Ground state of 16 particles with the Yukawa repulsion exp(−2r)/r on a cone

16 identical classical particles lie on the cone z = 4ρ, ρ ≤ 1 (ρ is the distance from the z axis). Each of the 120 pairs adds v = exp(−2r)/r, with r the straight-line distance. Enclose the lowest energy E₀ over all configurations.

Bounds, including the cost of any other n, are rounded outwards (lower ones down, upper ones up). Gaps come from the printed bounds, and shares of the gap are rounded so that they add up.

The tangent in r² at r = 3.1 gives v ≥ 0.0030114 − 0.00024525r² (rounded outwards). All points lie in a ball of squared radius 289/64, so Σ_pairs r² ≤ 1156, and E₀ ≥ 0.07. A regular 16-gon at ρ = 1 has the distances 0.39, 0.765, 1.111, 1.414, 1.663, 1.848, 1.962, 2. Unrounded, they give v = 1.174, 0.2827, 0.09752, 0.04179, 0.02161, 0.01344, 0.01008, 0.009158, so E₀ ≤ 26.4.

The best of 600 numerical descents (point group Cs), with its particles grouped by place on the meridian, and with distances and energies from the unrounded positions:
particles | ρ | z | azimuths φ (°) | nearest r | Σv within
1 | 0 | 0 | – | 0.834 | 0
1 | 0.202 | 0.809 | 283 | 0.834 | 0
1 | 0.36 | 1.439 | 103 | 0.844 | 0
2 | 0.508 | 2.031 | 217 349 | 0.927 | 0.16871
1 | 0.684 | 2.737 | 103 | 1.009 | 0
3 | 0.74 to 0.75 | 2.95 to 3.02 | 18 188 283 | 1.01 to 1.1 | 0.23178
7 | 1 | 4 | 0 52 103 154 206 257 309 | 0.86 | 1.69233
Pairs between rows add 3.09172. The total, verified and rounded up, gives E₀ ≤ 5.1846.

Let K(x, x′) = Σ_m K_m(s, s′) cos m(φ − φ′), s being the place on the meridian. If each K_m is a positive semidefinite form in a few functions of s, then Σ_ij K, with i = j included, is a sum of squares. Subtracting it and sharing the one-body terms among the pairs gives E₀ ≥ 120 min [v − 2K(x, x′) + W(x) + W(x′)] with W = −K(x, x)/15. With functions adapted to the trial configuration above, a semidefinite program picks K at sampled positions, and the minimum is then bounded rigorously on small cells that cover all positions. Its dual, the relaxed optimum, is a pair distribution that no configuration need have. The table gives its (uncertified) particle count and mean z in zones cut midway between the rows above, omitting zones with under 0.01 and merging neighbours whose means nearly coincide. Gaps are relative to 16a|v′(a)| = 9.02, with a = 0.862 the median nearest distance.
functions for m = 0, 1, … | relaxed optimum | lower bound | gap | seconds
5 2 1 | 1.65 at 0.05, 0.5 at 1.05, 1.71 at 1.33, 1.19 at 2.19, 2.15 at 2.66, 0.61 at 3.04, 8.19 at 3.96 | 3.08 | 23% | 6.1
7 3 2 1 | 1.25 at ≈0, 1.67 at 1.1, 1.33 at 2.06, 2.43 at 2.48, 1.61 at 3.01, 7.71 at 3.99 | 4.312 | 9.7% | 6.3
10 6 4 3 2 | 1.03 at ≈0, 1.1 at 0.86, 1.17 at 1.57, 1.77 at 2.09, 0.81 at 2.66, 3.18 at 3.01, 6.94 at 4 | 5.057 | 1.4% | 8.3
13 10 7 6 4 3 1 1 | 1 at ≈0, 0.99 at 0.8, 1.06 at 1.43, 2.21 at 2.08, 0.79 at 2.75, 3.27 at 3.03, 6.68 at 4 | 5.1458 | 0.43% | 21
13 12 12 10 9 7 5 4 3 2 1 | 1 at ≈0, 1 at 0.8, 1.07 at 1.43, 2.18 at 2.07, 0.82 at 2.76, 3.19 at 3.02, 6.74 at 4 | 5.1606 | 0.27% | 28

A harmonic costs nothing on a thin ring where its own sum vanishes. On the trial's largest row, the unrounded angles give Σ_ij cos m(φ − φ′) = 0.0003, 0.003, 0.01, 0.01, 0.02, 0.01, 48.85, 0.02, 0.06, 0.06 for m = 1 to 10. Of the best kernel's gap of 0.0240 (with shares from unrounded values), 27% is the trial's Σ_ij K, led by m = 0 (19%). Passing from sampled positions to whole cells loses 57%, and the rest is pairs above the minimum.

The number n of particles with z < 3.5 is 9 in the trial and 9.26 in the best kernel's relaxed optimum. Once n is fixed, pairs with two, one or no particles there can have separate minima. For n = 9 a new kernel gives 36 × 0.0354297 + 63 × 0.0451152 + 21 × 0.0503846 ≥ 5.1758. One more kernel is made for n = 0 to 8 together and one for n = 10 to 16 together (73 s in all), and each n takes the best bound from any kernel, the earlier ones included:
n | E, at least
0 to 6 | 5.8701
7 | 5.6233
8 | 5.3744
9 | 5.1758
10 | 5.2235
11 | 5.3738
12 to 16 | 5.5095
Every ground state thus has n = 9, and any other n costs at least 0.038 more. In all, 5.1758 ≤ E₀ ≤ 5.1846, a gap of 0.098% against the tangent's 57%.